Magnetization steps of spins 1 on a ring of 11 with one edge capped

All 12 sites have spin s = 1. H = Σ J Sᵢ·Sⱼ over 13 bonds:
J = 3 on 1–12, 2–12
J = 2 on 1–2, 1–11, 2–3, 3–4, 4–5, 5–6, 6–7, 7–8, 8–9, 9–10, 10–11
Bound the lowest energy E(S) of each total spin. With M the total Sᶻ, which M are provably the ground state's in H − hM?

Bounds on E(S) are rounded outwards (lower ones down, upper ones up), and the largest ε is rounded up. Gaps, steps and percentages come from the printed numbers.

The polarized state has E(12) = 11×2 + 2×3 = 28. A magnon Σ uᵢS⁻ᵢ lowers this by ε if εuᵢ = Σⱼ J sⱼ(uᵢ − uⱼ). Here Σⱼ J sⱼ is 7 on {1,2}, 4 on {3…11} and 6 on {12}, which leads to ε(ε⁵ − 25ε⁴ + 224ε³ − 868ε² + 1360ε − 592)(ε⁶ − 31ε⁵ + 368ε⁴ − 2092ε³ + 5776ε² − 6832ε + 2304) = 0. The largest ε is just under 10.117. With each spin split into 2s spins 1/2, magnons are bosons whose hard cores and SᶻSᶻ repulsion (J > 0) only raise the energy, so E(12 − k) ≥ 28 − 10.117k, and ε is the saturation field.

For S = 3, split H − 4M into solvable pieces, whose minima add up to a lower bound. S(A) sums the spins on the sites A, and a ⊗ b → c gives the sizes of two spins and of their sum. M′ is a piece's own M:
  S₁·S₁₁ − M′ is least at 1 ⊗ 1 → 0: −2 − 1×0 = −2; likewise S₂·S₃
  2 S₃·S₄ − 2M′ is least at 1 ⊗ 1 → 0: 2×(−2) − 2×0 = −4; likewise S₁₀·S₁₁
  2 S₄·S₅ − 2M′ is least at 1 ⊗ 1 → 0: 2×(−2) − 2×0 = −4; likewise S₉·S₁₀
  2 S₅·S₆ − 2M′ is least at 1 ⊗ 1 → 0: 2×(−2) − 2×0 = −4; likewise S₈·S₉
  2 S₆·S₇ − 2M′ is least at 1 ⊗ 1 → 0: 2×(−2) − 2×0 = −4; likewise S₇·S₈
  S₁·S(11,12) − M′ is least at 1 ⊗ 2 → 1: −3 − 1×1 = −4; likewise S₂·S(3,12)
  S(1,2,12)² − 2M′ is least at spin 0: 0 − 2×0 = 0
Bonds in several pieces get their full J: 2×1 = 2 on 1–11; 2 + 1 = 3 on 1–12 (and bonds equivalent by symmetry). The pieces' fields total 2 + 2×1 = 4 on 1, 2, 3, 11, 12; 2×2 = 4 on 4…10. Subtract the squares' s(s+1) terms, 6. The sum is −2×2 − 2×4 − 2×4 − 2×4 − 2×4 − 2×4 − 6 = −50, so at M = S, E(S) ≥ −50 + 4S.

A moment bound minimizes ⟨H⟩ requiring only ⟨O†O⟩ ≥ 0 for spin polynomials O of a given degree (at degree 3, scalars and vectors on connected sites), and that S² acts as S(S+1) in the moments used. From degree 2 it also uses two facts about a sector's lowest state: ⟨[H, Sᵢ·Sⱼ×Sₖ]⟩ = 0, and ⟨[O, [H, O]]⟩ ≥ 0 for O = Σ c Sᵢ·Sⱼ. At S = 3 the sizes are 36 (<0.1 s), 1167 (2 s) and 2187 (6 s) moments. Certified bounds on E(S), with the pieces retuned for each S:
S | multiplets | magnons ≥ | pieces ≥ | degree 1 ≥ | degree 2 ≥ | degree 3 ≥ | trial ≤
11 | 11 | 17.883 | 16.666 | −1.309 | 17.654 | 17.881 | 17.884
10 | 66 | 7.766 | 8.000 | −9.153 | 8.949 | 9.569 | 9.736
9 | 274 | −2.351 | 0.000 | −16.274 | 1.043 | 1.715 | 2.067
8 | 869 | −12.468 | −8.000 | −22.678 | −6.112 | −5.436 | −4.956
7 | 2211 | −22.585 | −16.000 | −28.364 | −12.522 | −11.844 | −11.280
6 | 4642 | −32.702 | −24.000 | −33.334 | −18.186 | −17.527 | −16.916
5 | 8162 | −42.819 | −30.000 | −37.591 | −23.098 | −22.486 | −21.860
4 | 12,078 | −52.936 | −34.000 | −41.134 | −27.245 | −26.701 | −26.089
3 | 14,938 | −63.053 | −38.000 | −43.965 | −30.607 | −30.143 | −29.558
2 | 15,026 | −73.170 | −39.000 | −46.085 | −33.140 | −32.767 | −32.229
1 | 11,298 | −83.287 | −39.000 | −47.496 | −34.792 | −34.506 | −34.075
0 | 4213 | −93.404 | −39.000 | −48.039 | −35.549 | −35.295 | −35.194

Relative to the spectrum's width, about 28 + 35.194 = 63.194, the worst gaps to the trial energies are 92% for magnons (at S = 0), 13% for pieces (at S = 3), 30% for degree 1 (at S = 11), 2.0% for degree 2 (at S = 6) and 0.99% for degree 3 (at S = 5).

M = S is lowest wherever its trial energy − hS is below the lower bound − hS′ of every other spin S′. That proves these steps below saturation:
  M = 0 between h = 0 and −34.506 + 35.194 = 0.688
  M = 1 between h = −34.075 + 35.295 = 1.22 and −32.767 + 34.075 = 1.308
  M = 10 between h = 9.736 − 1.715 = 8.021 and 17.883 − 9.736 = 8.147
  M = 11 between h = 17.884 − 9.569 = 8.315 and 28 − 17.884 = 10.116
The widest of these, at 11/12 of the full M, spans 18% of the saturation field. The table leaves M = 2, 3, 4, 5, 6, 7, 8 and 9 undecided.